Casimir bounds for Mn₁₁ as an 11-site fragment of the simple cubic lattice

Site 1 is Mn³⁺ (s = 2); sites 2, 4, 5, 6, 8 are Mn²⁺ (s = 5/2); sites 3, 7, 9, 10, 11 are Mn⁴⁺ (s = 3/2). H = Σ J Sᵢ·Sⱼ over 14 bonds (model values, cm⁻¹):
J = 20 on 1–3
J = −10 on 3–7, 7–10, 9–10, 10–11
J = 8 on 2–3, 3–4, 3–5, 6–7, 6–9, 7–8, 8–11
J = 1 on 2–6, 4–8
Bound E₀, the lowest of its 4.0×10⁷ energies, by splitting H into solvable pieces.

Bounds are rounded outwards (lower ones down, upper ones up). Gaps, the slack and its shares come from the printed numbers.

If H is a sum of pieces, E₀ is at least the sum of their lowest eigenvalues. S(A) sums the spins on the sites A, so S(A)² = Σ s(s+1) + 2Σ Sᵢ·Sⱼ. Two such spins of sizes a and b, coupled to c (written a ⊗ b → c), have S(A)·S(B) = [c(c+1) − a(a+1) − b(b+1)]/2. Images are under (2 4)(6 8)(9 11).

Minimizing each bond, E₀ ≥ −20×(3/2)×(2 + 1) − 7×8×(3/2)×(5/2 + 1) − 2×(5/2)×(5/2 + 1) − 4×10×(3/2)×(3/2) = −491.5. That would need S₃·S(1,2,4,5) = −4.5 − 3×5.25 = −20.25, below its minimum −15.75.

A star is a site with some of its neighbours. A linear program shares the couplings among stars:
  8 S₃·S(1,2,4,5) ≥ −8×(3/2)×(19/2 + 1) = −126
  S₆·S(2,7,9) ≥ −(5/2)×(11/2 + 1) = −16.25; likewise S₈·S(4,7,11)
  7 S₇·S(6,8) ≥ −7×(3/2)×(5 + 1) = −63
  12 S₁·S₃ ≥ −12×(3/2)×(2 + 1) = −54
  −10 S₃·S₇ ≥ −10×(3/2)×(3/2) = −22.5
  7 S₆·S₉ ≥ −7×(3/2)×(5/2 + 1) = −36.75; likewise S₈·S₁₁
  −10 S₇·S₁₀ ≥ −10×(3/2)×(3/2) = −22.5
  −10 S₉·S₁₀ ≥ −10×(3/2)×(3/2) = −22.5; likewise S₁₀·S₁₁
Pairs in several pieces get their full J: 12 + 8 = 20 on 1–3; 7 + 1 = 8 on 6–7, 6–9 (and pairs equivalent by symmetry). So E₀ ≥ −126 − 2×16.25 − 63 − 54 − 22.5 − 2×36.75 − 22.5 − 2×22.5 = −439. Bicliques such as S(2,7)·S(3,6) gain nothing.

Any state's mean energy bounds E₀ from above. A collinear state with 3, 7, 9, 10, 11 down frustrates 2–6, 4–8 and gives −60 − 7×30 − 4×22.5 + 2×6.25 = −347.5. In a coupled state Sᵢ acts as gᵢS(A) (projection theorem), with g = 1 at first. Joining A to B adds the energy K times the product S(A)·S(B), where K = Σ J gᵢgⱼ over the bonds between them:
  Align S(1,2,4,5) to 19/2: g = 4/19 for s = 2 and 5/19 for s = 5/2.
  Align S(6,8) to 5: g = 1/2.
  Align S(7,9,10,11) to 6: g = 1/4, inner bonds −3×10×2.25 = −67.5.
  S(1,2,4,5) with S₃, 19/2 ⊗ 3/2 → 8: product (72 − 99.75 − 3.75)/2 = −15.75, K = 20×(4/19) + 3×8×(5/19) = 200/19, energy −3150/19; g scales by (99.75 − 15.75)/72 = 7/6 and −1/6.
  S(6,8) with S(7,9,10,11), 5 ⊗ 6 → 1: product (2 − 30 − 42)/2 = −35, K = 4×8×(1/4)×(1/2) = 4, energy −140; g scales by (30 − 35)/2 = −5/2 and 7/2.
  S(1…5) with S(6…11), 8 ⊗ 1 → 7: product (56 − 72 − 2)/2 = −9, K = 2×1×(−5/4)×(35/114) − 10×(−1/6)×(7/8) = 105/152, energy −945/152.
So E₀ ≤ −67.5 − 3150/19 − 140 − 945/152 < −379.50, with S = 7.

method | certified E₀ | relative gap to −389.44
14 bonds | ≥ −491.50 | 26%
+ 53 stars | ≥ −439.00 | 13%
+ 4 bicliques | ≥ −439.00 | 13%
+ mixtures of S(A)², S(B)², S(A)·S(B) on pairs, ≤ 6 connected sites, stars or bicliques (0.4 s) | ≥ −417.92 | 7.3%
SDP, ⟨O†O⟩ ≥ 0 for O linear in the spins (34 moments, <0.1 s) | ≥ −548.15 | 41%
SDP, O quadratic (860 moments, 0.5 s) | ≥ −390.22 | 0.20%
collinear | ≤ −347.50 | 11%
coupled | ≤ −379.50 | 2.6%
matrix-product state (80 multiplets kept, S = 7, 2 s) | ≤ −389.44 | 0

Uncertified ⟨Sᵢ·Sⱼ⟩, averaged over images, in the matrix-product state (coupled state in brackets): −3.73 (−3.32) on 1–3, −3.87 (−4.14) on 2–3, 3.47 (3.45) on 2–6, −3.92 (−4.14) on 3–5, 1.64 (1.31) on 3–7, −4.25 (−4.38) on 6–7, −4.91 (−4.38) on 6–9, 2.25 (2.25) on 7–10, 2.16 (2.25) on 9–10. The last split's slack, −389.44 + 439 = 49.56, divides among its pieces by how far their means in that state (from unrounded correlations) exceed their minima:
piece | mean | minimum | share with images
S₆·S(2,7,9) | −5.7 | −16.25 | 43%
12 S₁·S₃ | −44.7 | −54 | 19%
−10 S₃·S₇ | −16.4 | −22.5 | 12%
7 S₆·S₉ | −34.4 | −36.75 | 9%
7 S₇·S(6,8) | −59.5 | −63 | 7%
8 S₃·S(1,2,4,5) | −123.1 | −126 | 6%
−10 S₉·S₁₀ | −21.60 | −22.5 | 4%
−10 S₇·S₁₀ | −22.47 | −22.5 | <0.5%